Using the spin of an open shell in a 2-RDM bound: 4 electrons in 5 orbitals of BeN⁻ at 2.45 Å

BeN⁻, with its nuclei 2.45 Å apart along z. We keep 4 electrons in 5 atom-centred combinations of ROHF/cc-pVDZ orbitals of the triplet, and freeze the other 8. They are 1 = s(Be), 2 = pz(N), 3 = py(N), 4 = py(Be), 5 = p(Be→N).

H = Σ h_pq E_pq + ½ Σ (pq|rs)(E_pq E_rs − δ_qr E_ps), where E_pq = a_p†a_q + b_p†b_q, and a and b annihilate up and down electrons. Our bounds are for this finite model, defined by these rounded integrals, with h_pq = h_qp, (pq|rs) = (qp|rs) = (rs|pq) and all others zero. All energies are in millihartree.
h11 = −804, h22 = −1090, h33 = −1076, h44 = −705, h55 = −750, h12 = 35, h15 = −75, h25 = 78, h34 = −24
(11|11) = 336, (11|22) = 182, (11|33) = 178, (11|44) = 331, (11|55) = 323, (22|22) = 687, (22|33) = 604, (22|44) = 200, (22|55) = 270, (33|33) = 657, (33|44) = 197, (33|55) = 258, (44|44) = 365, (44|55) = 333, (55|55) = 387
(12|12) = 1, (14|14) = 70, (15|15) = 56, (23|23) = 34, (25|25) = 8, (34|34) = 1, (35|35) = 5, (45|45) = 24
(11|12) = −5, (11|15) = −17, (11|25) = 3, (11|34) = −7, (22|12) = 8, (22|15) = 47, (22|25) = 14, (22|34) = −3, (33|12) = 7, (33|15) = 44, (33|25) = 12, (33|34) = −4, (44|12) = −3, (44|15) = 12, (44|34) = −6, (55|12) = −6, (55|15) = 31, (55|25) = −3, (55|34) = −3
(12|15) = 2, (12|25) = 1, (13|14) = −2, (13|45) = 1, (14|23) = −3, (14|24) = 1, (14|35) = 3, (14|45) = 15, (15|25) = −7, (15|34) = 3, (23|35) = 1, (23|45) = −3, (25|34) = −1, (35|45) = 1

How cheaply can we narrow the window on the energy E of the lowest triplet, and how much comes from its spin alone? The variational 2-RDM (two-electron reduced density matrix) lower bound, or bootstrap, is a semidefinite program. Its unknowns are the one- and two-body moments (expectation values), and it minimizes ⟨H⟩ under conditions that the true state meets. The moments that it finds, the minimizer, need not be those of any state. They can be taken real, and averaged over spin rotations and the changes of orbitals' signs that leave H unchanged. For an open shell, averaging over rotations makes the program smaller but the bound weaker. We start with the sum rules ⟨N⟩ = 4, ⟨E_pq N⟩ = 4⟨E_pq⟩ and ⟨S²⟩ = 2, and with ⟨O†O⟩ ≥ 0 for every O that removes two electrons (the P condition), adds two (Q) or moves one (G). Our plan from the start is to take the state with Sz = S in place of the average over rotations. In the first step we compare that with some cheap conditions, and then we set a target for the gap. At each later step we try further conditions, going on to larger ones, up to a limit, if none gains much. We shortlist them by their results, and from that list keep the cheapest that meets the target, or else the cheapest that gains at least nine tenths as much as the best.

For orbital 1, say, α1 = a1†a1, β1 = b1†b1, α1′ = 1 − α1, n1 = E11, m1 = 2 − n1, q1 = n1 − 1, S1 is its spin, and s1 projects on single occupation. A configuration lists the number of electrons in each orbital. The upper bound comes from a trial state, here the lowest triplet eigenvector, at −2211.940. Its main configurations, with their weights rounded down, are 21100 80.2%, 20101 8.8%, 01120 3.4%, 21010 1.9%, 11101 1.9%, 12100 1.3%. Numbers are computed in floating point unless they are called proved. Proved bounds are rounded outwards. Unproved energies and gains can be off by 1 in their last digit, as we round them so that they add up. Working uses the printed numbers, an expectation value given without working uses the unrounded moments, and a 0 may be a small number rounded.

Step 1. P, Q and G give −2221.096, which leaves a gap of 9.156. We show a few of the moments, rounded, in units of 10⁻⁴. We mostly pick ones that differ a lot from the trial state's, or that a test below depends on.
moment | meaning | trial state | minimizer
n5 | electrons in p(Be→N) | 1381 | 1927
q3 | excess electrons in py(N) | −260 | −572
q2q3 | excess electrons in pz(N) times excess electrons in py(N) | −36 | −282
S1·S2 | spin correlation of s(Be) and pz(N) | −42 | 79
S1·S3 | spin correlation of s(Be) and py(N) | 78 | 252
S2·S5 | spin correlation of pz(N) and p(Be→N) | −145 | −496
E52 | an electron from pz(N) to p(Be→N) | −3169 | −3402
Against the trial state, the minimizer changes the terms of H that move no electrons by +11.07. Among the others, it saves most on moving an electron from pz(N) to p(Be→N) (−4.94), then an electron from py(N) to py(Be) (−4.21), then a pair from s(Be) to p(Be→N) (−3.82).

In this step we search separately for inequalities that involve the total spin, and reserve up to two numbered tests for them, even if other kinds of test promise more. To find the other numbered tests, we scan thousands of simple inequalities at the minimizer, and pick a few that it breaks, favouring short ones with a large estimated gain.

(1) Let T = S2 + S5, the spin of pz(N) and p(Be→N), and R = S − T. They must couple to spin 1, so T·S = ½(S² + T² − R²) is 0 if T² = 0, and otherwise has these ranges: T² = ¾, −½ to 1; T² = 2, −1 to 2. So 4 T² − 3 T·S ≥ 0.
⟨T²⟩ = ⟨¾ s2 + ¾ s5 + 2 S2·S5⟩ = ¾(8646) + ¾(1453) + 2(−496) ≈ 6582
⟨T·R⟩ = ⟨S1·S2 + S2·S3 + S2·S4 + S1·S5 + S3·S5 + S4·S5⟩ = 79 + 1923 + 108 + 70 + 288 + 11 = 2479
With T·S = T² + T·R, ⟨4 T² − 3 T·S⟩ = ⟨T² − 3 T·R⟩ = 6582 − 3(2479) = −855, which is impossible. The trial state gives 38.

(2) While s(Be) holds one electron, the other orbitals have spin ½ or 3/2, to make 1 in all. Then S1·S = ½(S² + S1² − (S − S1)²) is 1 or −½. So S1·S ≤ s1.
⟨S1·S⟩ = ⟨¾ s1 + S1·S2 + S1·S3 + S1·S4 + S1·S5⟩ = ¾(569) + 79 + 252 + 52 + 70 ≈ 880
⟨s1 − S1·S⟩ = 569 − 880 = −311, which is impossible. The trial state gives 18.1.

(3) X = −q2 − q3, or 2 less the electrons in pz(N) and py(N), takes integer values, so X² ≥ X.
⟨X⟩ = ⟨−q2 − q3⟩ = −(−960) − (−572) = 1532
⟨X²⟩ = ⟨2 − s2 − s3 + 2 q2q3⟩ = 20000 − 8646 − 9424 + 2(−282) = 1366
⟨½X(X − 1)⟩ = ½(1366) − ½(1532) = −83, which is impossible. The trial state gives 148.

Erdahl's T1 condition is ⟨O†O + OO†⟩ ≥ 0 for any sum O of products of three annihilators. The three-body terms cancel. T2 is like T1, but for products of a creator followed by two annihilators. T2′ extends T2 by letting each of its two squares add its own single annihilators, on any of the same orbitals, to O. Braces limit O to some orbitals. Doublet or quartet limits O to that spin. We can ask that a few orbitals have a positive reduced density matrix, with only the electron numbers and spins that the other orbitals can complete. Its higher moments are new unknowns, shared with any other condition on those orbitals.
A condition's cost is its number of Lagrange multipliers: one for an equation or inequality, and r(r + 1)/2 for each spin block with r rows, which makes 1000 for P, Q and G. Its least eigenvalue is that of its matrix at the current minimizer, in the moments' units, with a row for each distinct product of operators. Its gain is the rise in the bound when we add it and solve again. A density matrix has a row for each allowed state. Higher moments are chosen to make the least eigenvalue as large as possible, even where kept conditions share them.
Instead of averaging over rotations, we can take the member |ψ⟩ of the multiplet with Sz = S. Its up and down moments are then separate unknowns, the sum rules say that N↑ − 3, N↓ − 1 and S₊ = Σ a_p†b_p annihilate it, and each block has one change in Sz instead of one spin.
To search for good orbitals for a type of condition, we estimate the gains of many choices, solve with up to three of the most promising, and list the best. Other candidates may just take the orbitals of a numbered test. In all we solve with 16 conditions, and list 10.
condition | cost | least eigenvalue | gain
(2) alone | 1 | – | 0.292
(1) alone | 1 | – | 0.239
(2) for every choice of orbitals | 5 | – | 0.652
(1) for every choice of orbitals | 10 | – | 0.320
density matrix of {2,3} | 14 | −17 | 0.261
quartet T2 on {1,2,5} | 45 | −130 | 1.134
density matrix of {2,3,5} | 76 | −16 | 3.916
T2′ on {2,5} | 81 | −85 | 0.357
T1 on {1,2,4,5} | 220 | −223 | 2.746
P, Q and G for Sz = S | 2795 | – | 8.194
Taking Sz = S gains most in this table, but we put a low cap on the others' cost. Adding all of T1 instead would gain 5.484 at a cost of 875. As planned, we take Sz = S from now on, and the gap falls to 0.962. We set a target of 0.07.

Step 2.
moment | meaning | trial state | minimizer
q3 | excess electrons in py(N) | −260 | −358
s3 | py(N) singly occupied | 9736 | 9638
q2q3 | excess electrons in pz(N) times excess electrons in py(N) | −36 | −97
α2 − β2 | spin density of pz(N) | 8636 | 8511
α4 − β4 | spin density of py(Be) | 263 | 369

(4) This tests the amplitude for moving an electron from s(Be) to pz(N) with the T2 operators u = a5†b2a3, v = b4†b2b5 and w = a5†b1a3, writing (u,v) for ⟨u†v + vu†⟩.
(u,u) = ⟨β2α3α5′ + β2′α3′α5⟩ = ⟨α5 + β2α3 − β2α5 − α3α5⟩ = 1252 + 255 − 173 − 1230 = 104
(v,v) = ⟨β2β4′β5 + β2′β4β5′⟩ = ⟨β4 − β2β4 + β2β5 − β4β5⟩ = 379 − 0 + 0 − 0 = 379
(w,w) = ⟨β1α3α5′ + β1′α3′α5⟩ = ⟨α3 − β1′α3 + β1′α5 − α3α5⟩ = 9636 − 837 + 340 − 1230 = 7909
(u,v) = ⟨a5†b5†b4a3⟩ = −45
(u,w) = ⟨b2†b1α3 − b2†b1α5⟩ = −1403 − (−370) = −1033
(v,w) = 0
For O = 8u + v + w, (O,O) = 64(104) + 379 + 7909 + 16(−45) + 16(−1033) + 2(0) = −2304, which is impossible. The trial state gives 672.

(5) This tests the amplitude for moving an electron from s(Be) to pz(N) with the T1 operators u = a2b2a3 and v = b1a2a3.
(u,u) = ⟨α2β2α3 + α2′β2′α3′⟩ = ⟨1 − α2 − β2 − α3 + α2β2 + α2α3 + β2α3⟩ = 10000 − 8867 − 356 − 9636 + 190 + 8511 + 255 = 97
(v,v) = ⟨β1α2α3 + β1′α2′α3′⟩ = ⟨β1′ − β1′α2 − β1′α3 + α2α3⟩ = 962 − 730 − 837 + 8511 = 7906
(u,v) = ⟨b2†b1 − b2†b1α2 − b2†b1α3⟩ = −1501 − (−1143) − (−1403) = 1045
For O = 8u − v, (O,O) = 64(97) + 7906 − 16(1045) = −2606, which is impossible. The trial state gives 835.

Three sets in braces give the orbitals for each of O's three factors. Spin-resolved P, Q and G count only the part of O|ψ⟩ whose spin equals its Sz = M ≥ 0. With O′ = [S₊, O] and O″ = [S₊, O′], its squared norm is ⟨O†O⟩ − ⟨O′†O′⟩/(2M + 2) + ⟨O″†O″⟩/(2(2M + 2)(2M + 3)).
We solve with 12 conditions, and list 9.
condition | cost | least eigenvalue | gain
(4) with any coefficients | 6 | −35 | 0.147
T1 on {2}{3}{1,2} | 22 | −44 | 0.419
T1 on {3}{1,2}{1,2} | 32 | −46 | 0.442
T1 on {1,2,3} | 92 | −46 | 0.442
density matrix of {2,3,5} | 109 | – | 0.309
T2 on {5}†{1,2}{3,4} | 176 | −35 | 0.153
spin-resolved Q | 435 | 0 | 0.000
spin-resolved P | 435 | 0 | 0.000
spin-resolved G | 1925 | −12 | 0.293
We keep T1 on {2}{3}{1,2}, and the gap falls to 0.543.

Step 3.
moment | meaning | trial state | minimizer
n4 | electrons in py(Be) | 1024 | 1085
q2q3 | excess electrons in pz(N) times excess electrons in py(N) | −36 | −61
α3 − β3 | spin density of py(N) | 9734 | 9659
α4 − β4 | spin density of py(Be) | 263 | 321
E43 | an electron from py(N) to py(Be) | 1492 | 1585

(6) This tests the amplitude for moving two electrons from pz(N) and py(N) to s(Be) and py(Be) with the T1 operators u = a2a3b3, v = b1a3a4, w = a2b2a5 and x = a1b1a5.
(u,u) = ⟨α2α3β3 + α2′α3′β3′⟩ = ⟨1 − α2 − α3 − β3 + α2α3 + α2β3 + α3β3⟩ = 4
(v,v) = ⟨β1α3α4 + β1′α3′α4′⟩ = ⟨β1′ − β1′α3 − β1′α4 + α3α4⟩ = 4
(w,w) = ⟨α2β2α5 + α2′β2′α5′⟩ = ⟨1 − α2 − β2 − α5 + α2β2 + α2α5 + β2α5⟩ = 11
(x,x) = ⟨α1β1α5 + α1′β1′α5′⟩ = ⟨α5 + α1′β1′ − α1′α5 − β1′α5⟩ = 1239
(u,v) = ⟨−a4†b1†b3a2⟩ = −7
(u,w) = ⟨−a5†b2†b3a3⟩ = −6
(u,x) = 0
(v,w) = 0
(v,x) = ⟨−a3†a4†a5a1⟩ = 19
(w,x) = ⟨a2†b2†b1a1⟩ = 94
For O = 11u + 10v + 8w − x, (O,O) = 121(4) + 100(4) + 64(11) + 1239 + 220(−7) + 176(−6) − 22(0) + 160(0) − 20(19) − 16(94) = −1653, which is impossible. The trial state gives 1099. Mixing in 1653/2752 ≈ 60% of the trial state would repair it, so alone it can close at most that much of the gap.

We solve with 13 conditions, and list 9.
condition | cost | least eigenvalue | gain
(6) alone | 1 | – | 0.017
(6) with any coefficients | 10 | −6.3 | 0.027
T1 on {2,3,5} | 92 | −5.9 | 0.026
density matrix of {2,3,5} | 109 | – | 0.143
T2 on {1,2} | 116 | 23 | 0.000
T1 on {3}{2,5}{1,2,3,5} | 194 | −8.4 | 0.194
spin-resolved Q | 435 | 0 | 0.000
spin-resolved P | 435 | 0 | 0.000
spin-resolved G | 1925 | −9.2 | 0.125
We keep T1 on {3}{2,5}{1,2,3,5}, and the gap falls to 0.349.

Step 4.
moment | meaning | trial state | minimizer
α3 − β3 | spin density of py(N) | 9734 | 9656
α4 − β4 | spin density of py(Be) | 263 | 316
S3·S4 | spin correlation of py(N) and py(Be) | 0 | −16
E43 | an electron from py(N) to py(Be) | 1492 | 1560
E43m3 | an electron from py(N) to py(Be), times holes in py(N) | 1471 | 1528
Against the trial state, the minimizer changes the terms of H that move no electrons by +0.70. Among the others, it saves most on moving an electron from py(N) to py(Be) (−0.51), then an electron from pz(N) to p(Be→N) (−0.41).

(7) This tests the amplitude for moving an electron from pz(N) to p(Be→N) with the T1 operators u = a2a3b3, v = a2b3a4, w = b3a4a5 and x = a2a3b4.
(u,u) = ⟨α2α3β3 + α2′α3′β3′⟩ = ⟨1 − α2 − α3 − β3 + α2α3 + α2β3 + α3β3⟩ = 5
(v,v) = ⟨α2β3α4 + α2′β3′α4′⟩ = ⟨1 − α2 − β3 − α4 + α2β3 + α2α4 + β3α4⟩ = 1037
(w,w) = ⟨β3α4α5 + β3′α4′α5′⟩ = ⟨1 − β3 − α4 − α5 + β3α4 + β3α5 + α4α5⟩ = 8174
(x,x) = ⟨α2α3β4 + α2′α3′β4′⟩ = ⟨1 − α2 − α3 − β4 + α2α3 + α2β4 + α3β4⟩ = 367
(u,v) = ⟨a4†a3 − a4†a3α2 − a4†a3β3⟩ = 75
(u,w) = ⟨a4†a5†a3a2⟩ = 138
(u,x) = ⟨−b4†b3 + b4†b3α2 + b4†b3α3⟩ = 20
(v,w) = ⟨−a5†a2 + a5†a2β3 + a5†a2α4⟩ = 2830
(v,x) = ⟨−a3†b4†b3a4⟩ = −10
(w,x) = 0
For O = 18u − 7v + 2w − x, (O,O) = 324(5) + 49(1037) + 4(8174) + 367 − 252(75) + 72(138) − 36(20) − 28(2830) + 14(−10) − 4(0) = −3568, which is impossible. The trial state gives 265.

We solve with 12 conditions, and list 9.
condition | cost | least eigenvalue | gain
(7) alone | 1 | – | 0.061
(7) with any coefficients | 10 | −9.8 | 0.064
T1 on {3}{2,4}{2,3,4} | 58 | −3.9 | 0.018
T1 on {2,3,5} | 92 | −4.8 | 0.030
density matrix of {2,3,5} | 109 | – | 0.177
T2 on {1,2} | 116 | 24 | 0.000
spin-resolved Q | 435 | 0 | 0.000
spin-resolved P | 435 | 0 | 0.000
spin-resolved G | 1925 | −9.4 | 0.121
The last addition has raised the gain of the density matrix of {2,3,5} from 0.143 to 0.177. We keep the density matrix of {2,3,5}, and the gap falls to 0.172.

Step 5. The unit is now 10⁻⁵.
moment | meaning | trial state | minimizer
m1n4 | holes in s(Be) times electrons in py(Be) | 15855 | 16253
α3 − β3 | spin density of py(N) | 97338 | 96958
α4 − β4 | spin density of py(Be) | 2626 | 2909
S3·S4 | spin correlation of py(N) and py(Be) | 0 | −61
E43 | an electron from py(N) to py(Be) | 14923 | 15252

(8) This tests the amplitude for moving two electrons from s(Be) and py(Be) to py(N) and p(Be→N) with the T1 operators u = a1a4b5, v = a3a5b5 and w = a2a3b5.
(u,u) = ⟨α1α4β5 + α1′α4′β5′⟩ = ⟨α1′ − α1′α4 − α1′β5 + α4β5⟩ = 213
(v,v) = ⟨α3α5β5 + α3′α5′β5′⟩ = ⟨1 − α3 − α5 − β5 + α3α5 + α3β5 + α5β5⟩ = 3618
(w,w) = ⟨α2α3β5 + α2′α3′β5′⟩ = ⟨1 − α2 − α3 − β5 + α2α3 + α2β5 + α3β5⟩ = 1933
(u,v) = ⟨a3†a5†a4a1⟩ = 953
(u,w) = ⟨a1†a4†a3a2⟩ = −177
(v,w) = ⟨a5†a2 − a5†a2α3 − a5†a2β5⟩ = −165
For O = 12u − 3v + w, (O,O) = 144(213) + 9(3618) + 1933 − 72(953) + 24(−177) − 6(−165) = −6707, which is impossible. The trial state gives 2132.

We solve with 15 conditions, and list 10.
condition | cost | least eigenvalue | gain
(8) with any coefficients | 6 | −44 | 0.008
T1 on {4}{5}{1,2,5} | 62 | −22 | 0.005
T1 on {1,3,4} | 92 | −22 | 0.009
density matrix of {1,3,4} | 109 | – | 0.011
T2 on {1,2} | 116 | 212 | 0.000
T2 on {1,2,5}†{4}{1,5} | 384 | −17 | 0.004
spin-resolved Q | 435 | 0 | 0.000
spin-resolved P | 435 | 0 | 0.000
T1 on {1,2}{1,5}{3,4} | 462 | −176 | 0.162
spin-resolved G | 1925 | −40 | 0.055
We keep T1 on {1,2}{1,5}{3,4}, and the gap falls to 0.010.

That meets the target. All three spin-resolved conditions, in place of our additions, would leave 0.669. Leaving out each addition in turn would lose 0.000, 0.160, 0.050 and 0.162. So the density matrix of {2,3,5}, the costliest that the target can spare, could now be dropped, which would save 109 and leave a gap of 0.060. For comparison, P, Q and G for Sz = S would leave 0.000 with all of T1 at a cost of 2660, or 0.000 with all of T2′ at a cost of 36960.

For the conditions that we kept, the Lagrange multipliers write H as a constant plus terms with nonnegative expectation values (a sum-of-squares certificate, too long to print). Rounding them and the trial state, checking in exact arithmetic and rounding the result outwards proves −2211.950 ≤ E ≤ −2211.939.
Evaluating the certificate in the trial state shows where the remaining gap is, rounded so as to add up: 0.005 in P, 0.001 in Q, 0.002 in G and 0.002 in the density matrix of {2,3,5}. The other conditions have under 0.001 each.